Lowest level of a polyomino of 18 squares with free, hard and attractive walls

· A B · · C
· D E F G H
I J K L M ·
N O P Q R ·

In the union of these 18 unit squares, a particle has the energy ∫|∇ψ|² + ∮αψ², so that ∂ψ/∂n + αψ = 0 on the boundary. Here α = −1 along the right of B; α = ∞ (hard, ψ = 0) along the top of I, the right of MR and the left of C; and α = 0 (free, or Neumann) on every other wall. Bound the lowest eigenvalue λ, in the continuum, and decide its sign. How does λ respond to a change of one wall?

Bounds are rounded outwards (lower ones down, upper ones up). Gaps come from the printed numbers.

Along a straight run of squares, the energy per unit probability is at least the lowest level of an interval with the same length and end coefficients.

direction | runs | length | α at the ends | level ≥
along x | AB | 2 | −1, 0 | −1.067
along x | C | 1 | 0, ∞ | 2.467
along x | DEFGH | 5 | 0, 0 | 0
along x | IJKLM, NOPQR | 5 | 0, ∞ | 0.098
along y | ADJO, BEKP | 4 | 0, 0 | 0
along y | CH | 2 | 0, 0 | 0
along y | FLQ, GMR | 3 | 0, 0 | 0
along y | IN | 2 | 0, ∞ | 0.616

No square's two runs are cheaper than A's, so slicing gives λ ≥ −1.067.

From above, try a piecewise bilinear ψ with these corner values:

 ·  7  9 20  ·  0  0
 ·  6  7  9  3  0  0
 0  0  4  4  2  0  0
 1  1  2  2  1  0  ·
 1  1  2  2  1  0  ·

Summed over A to R, ∫|∇ψ|² = (28 + 588 + 0 + 168 + 106 + 166 + 40 + 0 + 6 + 48 + 24 + 28 + 16 + 0 + 6 + 0 + 6 + 6)/6 = 206 and ∫ψ² = (1906 + 4830 + 0 + 732 + 1348 + 808 + 76 + 0 + 12 + 132 + 336 + 196 + 28 + 36 + 84 + 144 + 84 + 12)/36 = 299. The integral of ψ² is 661/3 where α = −1. So λ ≤ −43/897 ≤ −0.04793.

Hersch's method gives each shared edge its own number p, and adds p∫ψ² over that edge to the energy on one side and −p∫ψ² on the other, which changes nothing in total. Each square then separates into intervals with these Robin coefficients at their ends (α at walls), and λ is at least the lowest square's level. The table gives each interval's two coefficients and its ground state, with rounded constants and coordinates measured within the square, and adds up the exact levels, each rounded down.

square | x ends: ground state | y ends: ground state | level ≥
A | (0, −0.5): cosh(0.772x) | (0.3, 0): cos(0.522(1−y)) | −0.596 + 0.272 = −0.324
B | (0.5, −1): cosh(1.09x + 0.50) | (1.2, 0): cos(0.918(1−y)) | −1.184 + 0.842 = −0.342
C | (∞, 0): sin(πx/2) | (−1.5, 0): cosh(1.62(1−y)) | 2.467 − 2.631 = −0.164
D | (0, −0.5): cosh(0.772x) | (1, −0.3): sin(0.568y + 0.52) | −0.596 + 0.322 = −0.274
E | (0.5, 0.9): cos(1.11x − 0.42) | (0.7, −1.2): cosh(1.26y + 0.63) | 1.225 − 1.580 = −0.355
F | (−0.9, 0.9): exp(−0.9x) | (0.7, 0): cos(0.751(1−y)) | −0.810 + 0.563 = −0.247
G | (−0.9, 0.9): exp(−0.9x) | (0.7, 0): cos(0.751(1−y)) | −0.810 + 0.563 = −0.247
H | (−0.9, 0): cosh(1.12(1−x)) | (0, 1.5): cos(0.988y) | −1.247 + 0.976 = −0.271
I | (0, −1.6): cosh(1.71x) | (0.1, ∞): sin(1.63(1−y)) | −2.920 + 2.663 = −0.257
J | (1.6, 0): cos(1.01(1−x)) | (0.3, −1): cosh(1.13y + 0.27) | 1.016 − 1.275 = −0.259
K | (0, 0.3): cos(0.522x) | (0.5, −0.7): cosh(0.767y + 0.78) | 0.272 − 0.588 = −0.316
L | (−0.3, 0.9): sin(0.524(1−x) + 0.53) | (0.5, −0.7): cosh(0.767y + 0.78) | 0.274 − 0.588 = −0.314
M | (−0.9, ∞): sin(0.542(1−x)) | (0.5, −0.7): cosh(0.767y + 0.78) | 0.294 − 0.588 = −0.294
N | (0, −0.2): cosh(0.463x) | (0, −0.1): cosh(0.322y) | −0.215 − 0.104 = −0.319
O | (0.2, −0.1): cos(0.278x − 0.62) | (0, −0.3): cosh(0.577y) | 0.077 − 0.333 = −0.256
P | (0.1, 0.3): cos(0.615x − 0.16) | (0, −0.5): cosh(0.772y) | 0.378 − 0.596 = −0.218
Q | (−0.3, 0.9): sin(0.524(1−x) + 0.53) | (0, −0.5): cosh(0.772y) | 0.274 − 0.596 = −0.322
R | (−0.9, ∞): sin(0.542(1−x)) | (0, −0.5): cosh(0.772y) | 0.294 − 0.596 = −0.302

Hence λ ≥ −0.355, set by E. Subdividing tightens this. Each row below uses the optimal p on its grid for the lower bound, and Rayleigh–Ritz with piecewise biquadratic functions for the upper one. The best trial state's kinetic energy is 0.877. Graded parts grow as 1:3:5:… from both ends.

parts per side | numbers p | functions | lower | upper | gap/kinetic energy | time
1 | 25 | 84 | −0.326 | −0.209 | 13% | 8 ms
2 equal | 122 | 314 | −0.286 | −0.227 | 6.7% | 20 ms
4 graded | 532 | 1206 | −0.258 | −0.237 | 2.4% | 40 ms
8 graded | 2216 | 4718 | −0.2476 | −0.2408 | 0.78% | 0.2 s
16 graded | 9040 | 18654 | −0.2441 | −0.2416 | 0.29% | 1.2 s

The attraction pulls λ below zero, which the bilinear trial state is the first to prove.

With a single wall changed, the same two methods give these enclosures of λ, for seven of the twelve walls.

wall | α | lower | upper
right of B | −1 → 0 | 0.2333 | 0.2401
right of MR | ∞ → 0 | −0.2583 | −0.2545
top of I | ∞ → 0 | −0.2723 | −0.2707
left of C | ∞ → 0 | −0.2470 | −0.2433
bottom of NOPQR | 0 → ∞ | −0.2324 | −0.2289
top of FG | 0 → ∞ | −0.0190 | 0.0172
right of CH | 0 → ∞ | −0.2448 | −0.2411